3 to 57 fermions held together by a Gaussian well

N identical fermions move in the three-dimensional continuum at zero total momentum, with H = Σpᵢ²/2m + Σv(rᵢⱼ) over all pairs and v(r) = −20 exp(−r²). Units are ħ = m = 1. They have two spin states. Bound the bottom E of the spectrum when these hold 2 + 1, 4 + 2, 6 + 5 or 35 + 22 particles.

Bounds are rounded outwards (lower ones down, upper ones up), with each boson energy in the summary rounded up. Gaps come from the printed numbers.

Pairs. At zero total momentum H is the sum over pairs of ap² + v with a = 2/N (Hall–Post), so an even pair is above that operator's lowest even level, and an odd pair above its lowest odd one (0 if there is none). Even pairs outnumber odd ones by at most Σ(column − row) over the Young diagram whose columns are the spin populations.
Stars. H is also half the sum, over each choice of a central particle, of the others moving independently around it in ap² + v with a = 1/(N − 1) (Lévy-Leblond). They must fill its levels by Pauli's rule. Let Fₙ be the sum of the lowest n states; labels such as 1p count the levels within a partial wave. A spin state with n particles then contributes [(N − n)Fₙ + nFₙ₋₁]/2.
Upper bounds come from determinants of oscillator orbitals, the lowest being exp(−r²/2s), filled in the order x, y, z, xx, xy, xz, yy, …. With Q quanta, their internal kinetic energy is (Q + (3/2)(N − 1))/2s, and their potential energy is a sum of Talmi integrals Iₖ, the means of v in the densities r²ᵏ exp(−r²/2s). As v is concave in r², any tangent α + λr² lies above it, and that solvable problem bounds E from the same side (envelope theory).

N = 2 + 1. At a = 2/3 the even and odd levels are at least −10.35 and −4.94. The diagram gives 0, so on average at least 1.5 of the 3 pairs are odd, and E ≥ 1.5 × (−10.35) + 1.5 × (−4.94) ≥ −22.94. At a = 1/2 the lowest states are at or above −11.49 (1s) and −6.55 (1p ×3), so E ≥ 0.5 F₂ + 2 F₁ = 0.5 × (−18.04) + 2 × (−11.49) ≥ −32.00. The determinant has Q = 1 and ⟨H⟩ = 2/s + (3/2)I₀ + (3/2)I₁. At s = 0.131, I₀, I₁, … ≈ −14.107, −11.178, so ⟨H⟩ ≈ 15.27 − 37.93 and E ≤ −22.66. The tangent at r = 0.677 has α ≈ −18.443 and λ ≈ 12.647, so E ≤ 3α + 4√(6λ) ≤ −20.48.

N = 4 + 2. At a = 1/3 the even and odd levels are at least −12.90 and −8.64. The diagram gives −5, so at least 10 of the 15 pairs are odd, and E ≥ 5 × (−12.90) + 10 × (−8.64) ≥ −150.9. At a = 1/5 the lowest states are at or above −14.39 (1s) and −10.92 (1p ×3), so E ≥ F₄ + 2 F₃ + 2 F₂ + F₁ = 1 × (−47.15) + 2 × (−36.23) + 2 × (−25.31) + 1 × (−14.39) ≥ −184.7. The determinant has Q = 4 and ⟨H⟩ = 5.75/s + (17/4)I₀ + (19/2)I₁ + (5/4)I₂. At s = 0.0842, I₀, I₁, … ≈ −15.836, −13.553, −11.600, so ⟨H⟩ ≈ 68.29 − 210.56 and E ≤ −142.2. The tangent at r = 0.596 has α ≈ −19.00 and λ ≈ 14.02, so E ≤ 15α + 11.5√(12λ) ≤ −135.8.

N = 6 + 5. At a = 2/11 the even and odd levels are at least −14.63 and −11.30. The diagram gives −20, so on average at least 37.5 of the 55 pairs are odd, and E ≥ 17.5 × (−14.63) + 37.5 × (−11.30) ≥ −679.8. At a = 1/10 the lowest states are at or above −15.95 (1s), −13.38 (1p ×3), −11.08 (2s) and −10.93 (1d ×5), so E ≥ 2.5 F₆ + 6 F₅ + 2.5 F₄ = 2.5 × (−78.10) + 6 × (−67.17) + 2.5 × (−56.09) ≥ −738.5. The determinant has Q = 12 and ⟨H⟩ = 13.5/s + (775/64)I₀ + (525/16)I₁ − (27/32)I₂ + (141/16)I₃ + (135/64)I₄. At s = 0.0599, I₀, I₁, … ≈ −16.8779, −15.0723, −13.4598, −12.0198, −10.7339, so ⟨H⟩ ≈ 225.38 − 816.15 and E ≤ −590.7. The tangent at r = 0.546 has α ≈ −19.27 and λ ≈ 14.84, so E ≤ 55α + 27√(22λ) ≤ −571.9.

N = 35 + 22. At a = 2/57 the even and odd levels are at least −17.56 and −15.97. The diagram gives −804, so at least 1200 of the 1596 pairs are odd, and E ≥ 396 × (−17.56) + 1200 × (−15.97) ≥ −26118. At a = 1/56 the lowest states are at or above −18.25 (1s), −17.10 (1p ×3), −15.99 (2s), −15.96 (1d ×5), −14.90 (2p ×3), −14.85 (1f ×7), −13.85 (3s), −13.82 (2d ×5) and −13.76 (1g ×9), so E ≥ 11 F₃₅ + 17.5 F₃₄ + 17.5 F₂₂ + 11 F₂₁ = 11 × (−520.78) + 17.5 × (−507.02) + 17.5 × (−341.66) + 11 × (−327.84) ≥ −24187. The determinant has Q = 158 and ⟨H⟩ = 121/s + ⟨V⟩. At s = 0.0244, ⟨H⟩ ≈ 4959.0 − 26128.9 and E ≤ −21169. The tangent at r = 0.447 has α ≈ −19.650 and λ ≈ 16.378, so E ≤ 1596α + 242√(114λ) ≤ −20904.

Summary. The first bound puts every pair in the even level. The gap is between the best lower bound and the upper one, relative to the size of the lower bound.
N | no Pauli rule | parity | stars | upper bound | gap
2 + 1 | −31.05 | −22.94 | −32.00 | −22.66 | 1.2% (parity)
4 + 2 | −193.5 | −150.9 | −184.7 | −142.2 | 5.8% (parity)
6 + 5 | −804.7 | −679.8 | −738.5 | −590.7 | 13% (parity)
35 + 22 | −28026 | −26118 | −24187 | −21169 | 12% (stars)
Subtracting the energy of a Gaussian state of as many bosons proves that antisymmetry costs at least −22.94 + 30.95 = 8.01 for N = 3, −150.9 + 193.2 = 42.3 for N = 6, −679.8 + 804.2 = 124.4 for N = 11 and −24187 + 28014 = 3827 for N = 57.